Is there a gap in a weighted Motzkin chain?

Each site of an infinite chain has the states |0⟩, |u⟩, |d⟩, and H = Σhᵢ, where hᵢ acts on 2 consecutive sites as P₁ + P₂ + P₃, with orthogonal projectors on
P₁: 2|0u⟩ − 3|u0⟩
P₂: 2|d0⟩ − 3|0d⟩
P₃: |00⟩ − 3|ud⟩
Bound Δ, the infimum of the positive spectrum over all finite defects and domain walls between zero-energy states.

All bounds are rounded outwards (lower ones down, upper ones up). The percentage width comes from the printed bounds, as does the percentage after “at least”, which is rounded down.

The moves conserve the count N(u) − N(d). Up to period 3, the repeating patterns on which no term acts are u and d.

Upper bounds. H maps a finite defect in such patterns only to other shapes and positions of it, and any positive level among these is at least Δ (z is the Bloch phase per step, tried at ±1). A search of hundreds of defects for low levels gave this example:
- …uuu 0 uuu… only hops, in steps of 1. On it 13H = 13 − 6z − 6z⁻¹. At z = 1 this is 1/13.

On 3 sites, h₁+h₂ splits the strings on which it acts into connected classes:
000 0ud u0d ud0: [[26,−39,0,−39], [−39,157,−60,0], [0,−60,180,−60], [−39,0,−60,157]]/130, eigenvalues 0, 103/130, 157/130, 2
00u 0u0 u00 uud udu (and 1 more with this spectrum): [[53,−60,0,0,−39], [−60,130,−60,0,0], [0,−60,103,−39,0], [0,0,−39,117,0], [−39,0,0,0,117]]/130, characteristic polynomial x(8450x⁴ − 33800x³ + 48055x² − 28510x + 5823), eigenvalues 0, 0.447, 0.917, 1.08, 1.55
0uu u0u uu0 (and 1 more with this spectrum): [[4,−6,0], [−6,13,−6], [0,−6,9]]/13, eigenvalues 0, 7/13, 19/13
0du d0u du0: [[9,−6,0], [−6,8,−6], [0,−6,9]]/13, eigenvalues 0, 9/13, 17/13

Lower bounds. Let εₘ be the least nonzero level of m consecutive terms with open ends. Terms more than 1 apart commute, so their products are ≥ 0, and ‖h‖ ≤ 1. Squaring the block and adding its translates, as Knabe did, then gives Δ ≥ (mεₘ − 1)/(m − 1), which no length below makes positive. Gosset and Mozgunov's weights j(m + 1 − j) on the terms give (28/27)(ε₆ − 3/28) at m = 6. More flexibly, a semidefinite program makes Σᵢⱼhᵢhⱼ/(m − |i − j|) − γΣhᵢ/m + Y⊗1 − 1⊗Y ≥ 0 on the block, where Y acts on the excited states of m − 1 terms, within each class of strings that they connect. Over all translates Y cancels and only distant products are missing, so H² ≥ γH and Δ ≥ γ.
m | largest matrix | εₘ ≥ | in the class of | Gosset–Mozgunov | unknowns in Y | γ | seconds
2 | 5 | 0.4467 | 00u | none | 3 | fails (≈ −0.10) | 0.01
3 | 12 | 0.2690 | 000u | none | 35 | 0.0137 | 0.04
4 | 30 | 0.1896 | 0000u | none | 300 | 0.0447 | 0.1
5 | 76 | 0.1478 | 00000u | 0.00540 | 2394 | 0.0535 | 3
6 | 196 | 0.1233 | 000000u | 0.0167 | – | not run | 0.1

What mattered at m = 4. Each version of that inequality is limited by a worst block state (uncertified), whose products at distance 0, 1, … add up to about the best γ, in units of its energy. With Y = 0 it has 14, 36, 36, 14% of its energy on successive terms (averaged over degenerate states), whereas Y forces equal shares.
version | % of its energy in the leading parts of h | products by distance | γ
Y = 0 | P₁: 45, P₂: 45, P₃: 10 | 1.000, −1.090, 0.017, 0.001 | none
no products beyond distance 1 | P₁: 46, P₂: 46, P₃: 9 (100% in all before rounding) | 1.0000, −0.9916 | 0.00844
full | P₁: 45, P₂: 45, P₃: 10 | 1.0000, −0.9649, 0.0094, 0.0002 | 0.0447

So 0.0535 ≤ Δ ≤ 1/13, a width of 30% of the upper bound. The level ε₆ exceeds Δ by at least 60%.